Order of two Bloch levels at Γ in a rectangular lattice with plane group p2gg

A particle in the infinite continuum has H = −∇² + V, with

V = 0.3 C₁ + 0.1 C₂
C₁ = cos x cos y
C₂ = sin 2x sin y

The coordinates are the phases bᵢ·r of the cell's reciprocal basis, so ∇² = ∂x² + 0.5∂y², with energies in units of ħ²b₁²/2m. Reciprocal vectors G = (h, j) have integer entries, and |G|² = h² + 0.5j².

At Bloch vector k = (0, 0), sector A is even under (x, y) → (x + π, −y + π), and odd under (−x + π, y + π). Sector B is odd under (−x + π, y + π) and (x + π, −y + π). Bound their lowest levels, E_A and E_B, and Δ = E_B − E_A.

Bounds and percentage ranges are rounded outwards (lower limits down, upper ones up). Percentages and bounds on Δ come from the printed numbers.

Term by term V ≥ −(0.3×1 + 0.1×1) = −0.4, and subdividing the cell proves V ≥ v = −0.301.

Sector A has symmetrized waves of kinetic energy 0.5, 1.5, 3, …, of which eleven are needed.

function | kinetic energy t | mean square
f₁ = sin y | 0.5 | 1/2
f₂ = sin x cos y | 1.5 | 1/4
f₃ = cos x sin 2y | 3 | 1/4
f₄ = sin 2x | 4 | 1/2
f₅ = cos 2x sin y | 4.5 | 1/4
f₆ = sin 3y | 4.5 | 1/2
f₇ = sin x cos 3y | 5.5 | 1/4
f₈ = sin 2x cos 2y | 6 | 1/4
f₉ = cos 2x sin 3y | 8.5 | 1/4
f₁₀ = sin 3x cos y | 9.5 | 1/4
f₁₁ = sin 3x cos 3y | 13.5 | 1/4

C₁f₁ = (1/2) f₃
C₂f₁ = (1/2) f₄ − (1/2) f₈
Vf₁ = 0.15 f₃ + 0.05 f₄ − 0.05 f₈
C₁f₃ = (1/4) f₁ + (1/4) f₅ + (1/4) f₆ + (1/4) f₉
C₂f₃ = (1/4) f₂ − (1/4) f₇ + (1/4) f₁₀ − (1/4) f₁₁
Vf₃ = 0.075 f₁ + 0.025 f₂ + 0.075 f₅ + 0.075 f₆ − 0.025 f₇ + 0.075 f₉ + 0.025 f₁₀ − 0.025 f₁₁

So f₁ has energy θ = 0.5, and squared couplings (after normalization) w₃ = 0.15²/2 = 0.01125, w₄ = 0.05² = 0.0025 and w₈ = 0.05²/2 = 0.00125. Orthogonal to f₁ and f₃, H ≥ t + v ≥ 1.5 − 0.301 = 1.199. So E = 0.4944 is a lower bound if the Schur complement of H − E on f₁ and f₃ is nonnegative. Each other function lowers that by at most the product of its couplings over t + v − E, which leaves 1/2 × [[a, b], [b, c]], with
a = 0.0056 − 0.0025/3.2046 − 0.00125/5.2046 ≥ 0.00457
c = 1.2528 − 0.0003125/0.7046 − 0.0084375/3.7046 − 0.0003125/4.7046 − 0.0028125/7.7046 − 0.0003125/8.7046 − 0.0003125/12.7046 ≥ 1.24958
b = 0.075
As a > 0 and ac ≥ b², E_A ≥ 0.4944. From above, f₁ + u f₃ has energy (0.5 + 0.15 u + 1.5 u²)/(1 + 0.5 u²), and u = −0.06 gives E_A ≤ 0.4956.

Sector B starts at t = 0.5, 1, 1.5, …, of which seven are needed.

function | t | mean square
g₁ = cos y | 0.5 | 1/2
g₂ = cos x | 1 | 1/2
g₃ = sin x sin y | 1.5 | 1/4
g₄ = cos x cos 2y | 3 | 1/4
g₅ = cos 2x cos y | 4.5 | 1/4
g₆ = sin 2x sin 2y | 6 | 1/4
g₇ = sin 3x sin y | 9.5 | 1/4

C₁g₁ = (1/2) g₂ + (1/2) g₄
C₂g₁ = (1/2) g₆
Vg₁ = 0.15 g₂ + 0.15 g₄ + 0.05 g₆
C₁g₂ = (1/2) g₁ + (1/2) g₅
C₂g₂ = (1/2) g₃ + (1/2) g₇
Vg₂ = 0.15 g₁ + 0.05 g₃ + 0.15 g₅ + 0.05 g₇

Here θ = 0.5, and w₂ = 0.15² = 0.0225, w₄ = 0.15²/2 = 0.01125 and w₆ = 0.05²/2 = 0.00125. Keeping g₁ and g₂, with E = 0.4532 below 1.5 − 0.301:
a = 0.0468 − 0.01125/2.2458 − 0.00125/5.2458 ≥ 0.04155
c = 0.5468 − 0.00125/0.7458 − 0.01125/3.7458 − 0.00125/8.7458 ≥ 0.54197
b = 0.15
As a > 0 and ac ≥ b², E_B ≥ 0.4532. From above, g₁ + u g₂ has energy (0.5 + 0.3 u + u²)/(1 + u²), and u = −0.28 gives E_B ≤ 0.4585.

So far −0.0424 ≤ Δ ≤ −0.0359, which already puts B lower. Now let P project on a sector's n functions of least kinetic energy, listed above or not. Ritz's upper bound ignores the rest. Schur's lower bound keeps the couplings to them, but lowers V to −0.301 among them. Aronszajn's lowers W = V + 0.301 ≥ 0 to WP(PWP)⁻¹PW, and also bounds the second level, which Temple's inequality needs.

sector | n | Ritz (upper) | Schur | Aronszajn | Temple | (upper − best lower)/splitting | time
A | 1 | 0.5000 | 0.4938 | 0.4939 | 0.4785 | 15% | 4 ms
A | 3 | 0.4956 | 0.4944 | 0.4944 | 0.4917 | 2.9% | 3 ms
A | 7 | 0.49479 | 0.49454 | 0.49454 | 0.49352 | 0.61% | 3 ms
A | 16 | 0.49455571 | 0.49455567 | 0.49455567 | 0.49455522 | 9.8×10⁻⁵% | 3 ms
B | 1 | 0.500 | 0.415 | 0.431 | 0.395 | 169% | 3 ms
B | 3 | 0.4584 | 0.4532 | 0.4534 | 0.4366 | 12% | 3 ms
B | 7 | 0.45404 | 0.45379 | 0.45379 | 0.45183 | 0.61% | 3 ms
B | 17 | 0.45380665 | 0.45380663 | 0.45380663 | 0.45380643 | 4.9×10⁻⁵% | 3 ms

Hence −0.04074908 ≤ Δ ≤ −0.04074902, and B is lower. Among all the levels at this k (uncertified), E_A is band 3 and E_B is band 2.

First-order perturbation theory gives Δ = 0, missing the splitting. Second order gives 0.5 − 0.01125/2.5 − 0.0025/3.5 − 0.00125/5.5 ≈ 0.494558442 for A, which is provably too high, by 0.0067% to 0.0069% of |Δ|. For B it gives 0.5 − 0.0225/0.5 − 0.01125/2.5 − 0.00125/5.5 ≈ 0.450272727, which is provably too low, by about 8.7% of |Δ|.

Against E_B ≈ 0.4538066, at n = 7 the Ritz value, 0.4540333, is 0.0002267 too high and the Schur bound, 0.4537948, is 0.0000118 too low. The omitted part of the state has mean kinetic energy 6.1 and mean potential −0.03 (uncertified), where the bound assumes −0.301. Giving every omitted function the least of their kinetic energies, 6, makes the Schur bound 0.4537887, which multiplies its error by 1.5. Using the floor −0.4 instead makes the Schur bound 0.4537903, which multiplies its error by 1.4.